Bottom of the lowest band, from local energies, in a hexagonal lattice with space group P312

A particle in the infinite continuum has H = −∇² + V, where

V = C₁ − 0.4 C₂
C₁ = sin x − sin y − sin(x − y)
C₂ = cos(2x − y − z) + cos(x − 2y + z) + cos(x + y + z)

The coordinates are the phases bᵢ·r of the cell's reciprocal basis, so ∇² = ∂x² + ∂x∂y + ∂y² + 0.5∂z², with energies in units of ħ²b₁²/2m. Reciprocal vectors G = (h, j, l) have integer entries, and |G|² = h² + hj + j² + 0.5l². Bound the least energy E₀, which is measured from V's mean.

Bounds are rounded outwards (lower ones down, upper ones up). Percentages come from the printed numbers.

Term by term V ≥ −(1×3 + 0.4×3) = −4.2, and subdividing the cell proves V ≥ v = −3.8. To improve on E₀ ≥ −3.8, write H = (∇ + ∇S)†·(∇ + ∇S) + ε, with S real and periodic. Here ε = V + ∇²S − |∇S|² is the local energy of exp(−S). The first term is nonnegative and annihilates exp(−S), so min ε ≤ E₀ ≤ max ε (Barta).

Build S from C₁ and C₂. Each symmetrized wave C below has −∇²C = tC, so its coefficient in ∇Cᵢ·∇Cⱼ is that in CᵢCⱼ times (tᵢ + tⱼ − t)/2.

wave | t | size at most
C₁ | 1 | 3
C₂ | 3.5 | 3
C₃ = cos x + cos y + cos(x − y) | 1 | 3
C₄ = [sin x − sin y − sin(x − y)] cos z | 1.5 | 3
C₅ = cos(2x − y) + cos(x − 2y) + cos(x + y) | 3 | 3
C₆ = cos 2x + cos 2y + cos(2x − 2y) | 4 | 3
C₇ = [sin 2x − sin 2y − sin(2x − 2y)] cos z | 4.5 | 3
C₈ = cos(2x − y + 2z) + cos(x − 2y − 2z) + cos(x + y − 2z) | 5 | 3
C₉ = sin(3x − 2y − z) − sin(3x − y − z) + sin(2x − 3y + z) − sin(2x + y + z) − sin(x − 3y + z) + sin(x + 2y + z) | 7.5 | 6
C₁₀ = cos 3x + cos 3y + cos(3x − 3y) | 9 | 3
C₁₁ = cos(4x − 2y − 2z) + cos(2x − 4y + 2z) + cos(2x + 2y + 2z) | 14 | 3

C₁² = 3/2 − C₃ + C₅ − (1/2) C₆, so |∇C₁|² = 3/2 − (1/2) C₃ − (1/2) C₅ + (1/2) C₆
C₁C₂ = C₄ − C₇ − (1/2) C₉, so ∇C₁·∇C₂ = (3/2) C₄ + (3/4) C₉
C₂² = 3/2 + C₈ + C₁₀ + (1/2) C₁₁, so |∇C₂|² = 21/4 + C₈ − C₁₀ − (7/4) C₁₁

For S = s₁C₁ + s₂C₂, ε has mean −1.5 s₁² − 5.25 s₂², and its terms include C₁ times 1 − s₁ and C₂ times −0.4 − 3.5 s₂.

The coefficients 1 and −4/35 would make ∇²S cancel V. Tuned for a term-by-term estimate, S = 0.079 C₁ − 0.11 C₂ gives
ε = −0.0728865 + 0.921 C₁ − 0.015 C₂ + 0.0031205 C₃ + 0.02607 C₄ + 0.0031205 C₅ − 0.0031205 C₆ − 0.0121 C₈ + 0.013035 C₉ + 0.0121 C₁₀ + 0.021175 C₁₁.
The waves add up to at most 3.129 in size, so E₀ ≥ −3.21.

Tuned for the true minimum, S = 0.6 C₁ − 0.038 C₂ gives
ε = −0.547581 + 0.4 C₁ − 0.267 C₂ + 0.18 C₃ + 0.0684 C₄ + 0.18 C₅ − 0.18 C₆ − 0.001444 C₈ + 0.0342 C₉ + 0.001444 C₁₀ + 0.002527 C₁₁.
Subdivision proves −1.90 ≤ ε ≤ 1.9 everywhere.

Since min ε is concave in S, it can be maximized numerically, and then proved by subdivision. The listed waves join S in order of their terms' sizes in the last ε above. The shortfall is measured from the upper end of −1.3111 ≤ E₀ ≤ −1.3110, which Ritz's method and a Schur complement give in 479 fully symmetric functions (the ground state is positive, so it has that symmetry).

waves in S | rounded coefficients of C₁, C₂ | E₀ ≥ | relative shortfall | time
C₁ and C₂ | 0.60, −0.038 | −1.90 | 45% | 65 ms
+ C₃, C₅ | 0.59, −0.068 | −1.70 | 30% | 0.2 s
+ C₄, C₆, C₉ | 0.53, −0.051 | −1.49 | 14% | 1.5 s
+ C₇, C₈, C₁₀, C₁₁ | 0.49, −0.067 | −1.47 | 12% | 0.7 s
+ 11 more from the previous row's ε | 0.70, −0.080 | −1.370 | 4.5% | 1.1 s
+ 22 more from the previous row's ε | 0.72, −0.082 | −1.342 | 2.4% | 2.3 s

Second-order perturbation theory gives −1²×(3/2)/1 − 0.4²×(3/2)/3.5 ≈ −1.569, which is provably too low, by about 20% of |E₀|.

Scale V by λ, and compare the first row's bound and relative shortfall with those of the Schur complement on the 12 functions of least t, which lowers λV among the rest to a floor proved afresh for each λ. Barta's bounds use the unrounded coefficients.

λ | E₀ at most | floor of λV | rounded coefficients in S | Barta | Schur
0.25 | −0.09743 | −0.95 | 0.21, −0.021 | −0.2249 (131%) | −0.09762 (0.20%)
1 | −1.3110 | −3.8 | 0.60, −0.038 | −1.90 (45%) | −1.51 (15%)
4 | −9.61 | −15.2 | 0.58, −0.32 | −10.66 (11%) | −14.04 (46%)
16 | −49.0 | −60.8 | 0.06, −1.0 | −50.6 (3.3%) | −68.2 (39%)

Barta's bound is the higher only at λ = 4 and 16.